An off-centre donor in a parabolic well

The confinement has ω_z = 1. In effective atomic units and without spin, H = ½p² + ½(z − 2)² − 1/r. Enclose E, the lowest level with L_z = m = 0, in the 3D continuum.

Bounds, including intermediate ones, are rounded outwards (lower ones down, upper ones up). Gaps and percentages come from the printed numbers.

Expanded, H = H₀ − 1/r with H₀ = ½p² + ½z² − 2z + 2. Its spectrum in the sector starts at E₀ = 0.5·1 = 0.5.

Dropping the harmonic terms leaves the Coulomb level n = 1, so E ≥ −1/2. Giving 0.43p² to the attraction puts its level n = 1 at −0.5/0.86. Then H₀ − 0.43p² starts at 0.5·√0.14 ≥ 0.1870. Together, E ≥ −0.3944. From above, the trial function e^(−λr) with nℓ = 1s has ⟨H⟩ = 0.5λ² − λ + 2 + 0.5/λ², and λ = 1.4 gives E ≤ 1.8352.

To prove E ≥ ε, show that H − ε has no negative eigenvalue. For a share t of the kinetic energy, write H − ε = [t(p² + λ²)/2 − 1/r] + W. The bracket is diagonal in the Sturmians, which are Coulomb functions with the common exponent λ and ⟨1/r⟩ = 1. Its entries are tλn − 1, with n = radial nodes + ℓ + 1, so only the first few are negative. If W ≥ 0, then W ≥ WP(PWP)⁻¹PW for any projector P (Aronszajn), and with P on a few Sturmians that leaves a finite matrix. For one function φ, with w = ⟨s, Wφ⟩ on each Sturmian s, the determinant changes sign, so that one negative eigenvalue is lifted, if ⟨φ, Wφ⟩ + Σw²/(tλn − 1) < 0. Sturmians left out of a table have w = 0.

Take t = 0.34, λ = 1.8 and ε = −0.15. Then H₀ − 0.17p² starts at 0.5·√0.66 ≥ 0.40620. That is at least ε + tλ²/2 = 0.4008, so W ≥ 0. For the single Sturmian φ with nℓ = 1s,
  Wφ = [1.188/r + 0.53 + ½z² − 2z]φ.
The table has each operator's element between s and φ at λ = 1. By scaling, w is their sum with the weights 0.53/1.8 ≈ 0.29444, 0.5/1.8³ ≈ 0.085734 and −2/1.8² ≈ −0.61728, plus 1.188 for s = φ.
s (nℓ) | overlap | z² | z | w | tλn − 1 | w²/(tλn − 1)
1s | 1 | 1 | 0 | 1.568 | −0.388 | −6.337
2s | −√2/2 | −3√2/2 | 0 | −0.3901 | 0.224 | 0.6794
2p | 0 | 0 | √2 | −0.8730 | 0.224 | 3.402
3s | 0 | √3 | 0 | 0.1485 | 0.836 | 0.02638
3p | 0 | 0 | −√2/2 | 0.4365 | 0.836 | 0.2279
3d | 0 | √6 | 0 | 0.2100 | 0.836 | 0.05275
4s | 0 | −1/2 | 0 | −0.04287 | 1.448 | 0.0013
4d | 0 | −1 | 0 | −0.08573 | 1.448 | 0.0051
The last column and ⟨φ, Wφ⟩ = 1.568 add up to −0.37 < 0. That lifts the bracket's only negative entry, so E ≥ −0.15.

A mixture φ = Σ c·s does better, at t = 0.39, λ = 1.3 and ε = 0. Then H₀ − 0.195p² starts at 0.5·√0.61 ≥ 0.39051. That covers ε + tλ²/2 = 0.32955. With ⟨X⟩ for ⟨s, Xφ⟩ at λ = 1.3,
  w = ⟨s, Wφ⟩ = 0.793·n·c + 1.155⟨1⟩ + 0.5⟨z²⟩ − 2⟨z⟩.
s (nℓ) | c | ⟨1⟩ | ⟨z²⟩ | ⟨z⟩ | w | tλn − 1 | w²/(tλn − 1)
1s | 10 | 7.692 | 4.552 | 2.510 | 14.07 | −0.493 | −401.6
2s | 0 | −5.4393 | −9.6555 | −5.3254 | −0.4593 | 0.014 | 15.07
2p | 3 | 4.615 | 12.29 | 8.368 | −0.5027 | 0.014 | 18.05
3s | 0 | 0 | 7.884 | 4.348 | −4.754 | 0.521 | 43.38
3p | 0 | −2.3077 | −18.434 | −4.1841 | −3.514 | 0.521 | 23.70
3d | 0 | 0 | 11.15 | 6.149 | −6.723 | 0.521 | 86.75
4s | 0 | 0 | −2.276 | −1.255 | 1.372 | 1.028 | 1.831
4p | 0 | 0 | 11.66 | 0 | 5.830 | 1.028 | 33.06
4d | 0 | 0 | −4.5517 | −2.5104 | 2.745 | 1.028 | 7.330
4f | 0 | 0 | 10.363 | 0 | 5.182 | 1.028 | 26.12
5p | 0 | 0 | −2.748 | 0 | −1.374 | 1.535 | 1.2
5f | 0 | 0 | −3.664 | 0 | −1.832 | 1.535 | 2.186
Here Σ cw = 139.2 and the last column sums to −142.9. Their total is negative, so E ≥ 0.

Now P takes all Sturmians with n ≤ N. The upper bound is Rayleigh–Ritz's in the same shells, with its own λ, and both are checked in interval arithmetic.
N | functions | λ | t | lower | upper | gap/binding | seconds, given λ
1 | 1 | 1.5 | 0.46 | −0.16 | 1.9 | 6.9 | 0.03
2 | 3 | 1.6 | 0.27 | 0.06 | 0.60 | 1.8 | 0.03
3 | 6 | 1.7 | 0.21 | 0.140 | 0.33 | 0.64 | 0.03
5 | 15 | 1.7 | 0.193 | 0.168 | 0.241 | 0.25 | 0.03
7 | 28 | 1.7 | 0.185 | 0.183 | 0.216 | 0.11 | 0.04
10 | 55 | 1.7 | 0.177 | 0.1962 | 0.2050 | 0.030 | 0.05
14 | 105 | 2.5 | 0.088 | 0.20179 | 0.20308 | 0.0043 | 0.06
20 | 210 | 2.5 | 0.087 | 0.202711 | 0.202792 | 2.7e-4 | 0.2
28 | 406 | 3 | 0.062 | 0.2027782 | 0.20278129 | 1.0e-5 | 0.6
36 | 666 | 3 | 0.062 | 0.20278093 | 0.20278105 | 4.0e-7 | 1
λ and t are only roughly tuned in each row, so a row can do worse than an earlier bound. The binding energy obeys 0.29721895 ≤ E₀ − E ≤ 0.29721907, and relative gaps use its lower end. The earlier lower bounds fall short of the best upper one by 236% (free atom), 201% (shared kinetic energy), 119% (one-function projection) and 68% (mixture). For a host like InAs (mass 0.023, permittivity 15) the energy unit is 2.78 meV, so this level lies about 0.826 meV below E₀.

Keeping only the lowest angular momenta, at N = 20 and the same λ, with t searched afresh:
max ℓ | its weight in ψ at N = 36 (uncertified) | lower | upper
0 | 0.4306 | −0.22 | 1.9
1 | 0.4346 | 0.01 | 0.52
2 | 0.0606 | 0.117 | 0.271
3 | 0.0401 | 0.158 | 0.256
4 | 0.0210 | 0.167 | 0.225

The best Ritz function's moments (uncertified), with the first trial's in brackets, are ⟨1/r⟩ ≈ 0.411 (1.40), ⟨x² + y²⟩ ≈ 5.78 (1.02), ⟨z²⟩ ≈ 3.97 (0.510) and ⟨z⟩ ≈ 1.86 (0).

Varying a factor on the confining frequencies:
factor | E₀ | binding at least | at most
0.3 | 0.15 | 0.47311 | 0.47312
0.7 | 0.35 | 0.32694 | 0.32695
1 | 0.5 | 0.29721 | 0.29722
1.4 | 0.7 | 0.28483 | 0.28489

The sector's lowest level of H + gz is concave in g, and its slope is the mean ⟨z⟩. So the chords between lower bounds at ±g and E ≤ 0.20278105 enclose that mean.
g | lower at g | lower at −g | mean ≥ | ≤
0.6 | 1.09598521 | −1.11349291 | 1.48 | 2.20
0.06 | 0.31196537 | 0.08936729 | 1.819 | 1.891
0.006 | 0.21389066 | 0.19162891 | 1.8516 | 1.8587